Bottom of the lowest band, from local energies, in a hexagonal lattice with plane group p3m1

A particle in the infinite continuum has H = −∇² + V, where

V = −0.3 C₁ + 0.1 C₂
C₁ = sin x − sin y − sin(x − y)
C₂ = sin(3x − 2y) − sin(3x − y) + sin(2x − 3y) − sin(2x + y) − sin(x − 3y) + sin(x + 2y)

The coordinates are the phases bᵢ·r of the cell's reciprocal basis, so ∇² = ∂x² + ∂x∂y + ∂y², with energies in units of ħ²b₁²/2m. Reciprocal vectors G = (h, j) have integer entries, and |G|² = h² + hj + j². Bound the least energy E₀, which is measured from V's mean.

Bounds are rounded outwards (lower ones down, upper ones up). Percentages come from the printed numbers.

Term by term V ≥ −(0.3×3 + 0.1×6) = −1.5, and subdividing the cell proves V ≥ v = −1.3. To improve on E₀ ≥ −1.3, write H = (∇ + ∇S)†·(∇ + ∇S) + ε, with S real and periodic. Here ε = V + ∇²S − |∇S|² is the local energy of exp(−S). The first term is nonnegative and annihilates exp(−S), so min ε ≤ E₀ ≤ max ε (Barta).

Build S from C₁ and C₂. Each symmetrized wave C below has −∇²C = tC, so its coefficient in ∇Cᵢ·∇Cⱼ is that in CᵢCⱼ times (tᵢ + tⱼ − t)/2.

wave | t | size at most
C₁ | 1 | 3
C₂ | 7 | 6
C₃ = cos x + cos y + cos(x − y) | 1 | 3
C₄ = cos(2x − y) + cos(x − 2y) + cos(x + y) | 3 | 3
C₅ = cos 2x + cos 2y + cos(2x − 2y) | 4 | 3
C₆ = cos(3x − 2y) + cos(3x − y) + cos(2x − 3y) + cos(2x + y) + cos(x − 3y) + cos(x + 2y) | 7 | 6
C₇ = cos 3x + cos 3y + cos(3x − 3y) | 9 | 3
C₈ = cos(4x − 2y) + cos(2x − 4y) + cos(2x + 2y) | 12 | 3
C₉ = cos(4x − 3y) + cos(4x − y) + cos(3x − 4y) + cos(3x + y) + cos(x − 4y) + cos(x + 3y) | 13 | 6
C₁₀ = cos 4x + cos 4y + cos(4x − 4y) | 16 | 3
C₁₁ = cos(5x − 4y) + cos(5x − y) + cos(4x − 5y) + cos(4x + y) + cos(x − 5y) + cos(x + 4y) | 21 | 6
C₁₂ = cos 5x + cos 5y + cos(5x − 5y) | 25 | 3
C₁₃ = cos(6x − 3y) + cos(3x − 6y) + cos(3x + 3y) | 27 | 3
C₁₄ = cos(6x − 4y) + cos(6x − 2y) + cos(4x − 6y) + cos(4x + 2y) + cos(2x − 6y) + cos(2x + 4y) | 28 | 6

C₁² = 3/2 − C₃ + C₄ − (1/2) C₅, so |∇C₁|² = 3/2 − (1/2) C₃ − (1/2) C₄ + (1/2) C₅
C₁C₂ = −C₄ + C₅ + (1/2) C₆ − C₇ − C₈ + (1/2) C₉, so ∇C₁·∇C₂ = −(5/2) C₄ + 2 C₅ + (1/4) C₆ + (1/2) C₇ + 2 C₈ − (5/4) C₉
C₂² = 3 − C₃ + C₄ − C₆ + C₈ − C₁₀ + C₁₁ − C₁₂ + C₁₃ − (1/2) C₁₄, so |∇C₂|² = 21 − (13/2) C₃ + (11/2) C₄ − (7/2) C₆ + C₈ + C₁₀ − (7/2) C₁₁ + (11/2) C₁₂ − (13/2) C₁₃ + (7/2) C₁₄

For S = s₁C₁ + s₂C₂, ε has mean −1.5 s₁² − 21 s₂², and its terms include C₁ times −0.3 − s₁ and C₂ times 0.1 − 7 s₂.

The coefficients −0.3 and 1/70 would make ∇²S cancel V. Tuned for a term-by-term estimate, S = −0.24 C₁ + 0.014 C₂ gives
ε = −0.090516 − 0.06 C₁ + 0.002 C₂ + 0.030074 C₃ + 0.010922 C₄ − 0.01536 C₅ + 0.002366 C₆ + 0.00336 C₇ + 0.013244 C₈ − 0.0084 C₉ − 0.000196 C₁₀ + 0.000686 C₁₁ − 0.001078 C₁₂ + 0.001274 C₁₃ − 0.000686 C₁₄.
The waves add up to at most 0.4914 in size, so E₀ ≥ −0.582.

Tuned for the true minimum, S = −0.27 C₁ + 0.012 C₂ gives
ε = −0.112374 − 0.03 C₁ + 0.016 C₂ + 0.037386 C₃ + 0.019458 C₄ − 0.02349 C₅ + 0.002124 C₆ + 0.00324 C₇ + 0.012816 C₈ − 0.0081 C₉ − 0.000144 C₁₀ + 0.000504 C₁₁ − 0.000792 C₁₂ + 0.000936 C₁₃ − 0.000504 C₁₄.
Subdivision proves −0.240 ≤ ε ≤ 0.17 everywhere.

Since min ε is concave in S, it can be maximized numerically, and then proved by subdivision. The listed waves join S in order of their terms' sizes in the last ε above. The shortfall is measured from the upper end of −0.14209 ≤ E₀ ≤ −0.14208, which Ritz's method and a Schur complement give in 480 fully symmetric functions (the ground state is positive, so it has that symmetry).

waves in S | rounded coefficients of C₁, C₂ | E₀ ≥ | relative shortfall | time
C₁ and C₂ | −0.27, 0.012 | −0.2357 | 66% | 28 ms
+ C₃, C₅ | −0.28, 0.012 | −0.1863 | 31% | 33 ms
+ C₄, C₈, C₉ | −0.29, 0.014 | −0.1600 | 13% | 61 ms
+ C₆, C₇, C₁₀, C₁₁, C₁₂, C₁₃, C₁₄ | −0.29, 0.014 | −0.1515 | 6.6% | 0.3 s
+ 14 more from the previous row's ε | −0.29, 0.014 | −0.1490 | 4.9% | 0.9 s

Add one wave to C₁ and C₂ and optimize again, for six of the twelve others. C₃ with a rounded coefficient of 0.042 gives E₀ ≥ −0.1929 (removing 46% of the shortfall), C₄ with −0.019 gives −0.2140 (23%), C₅ with −0.013 gives −0.2138 (23%), C₆ with 0.0027 gives −0.2176 (19%), C₈ with 0.0011 gives −0.2302 (5.9%) and C₉ with −0.00078 gives −0.2049 (33%).

Second-order perturbation theory gives −0.3²×(3/2)/1 − 0.1²×3/7 ≈ −0.1393, which is provably too high, by about 2.0% of |E₀|.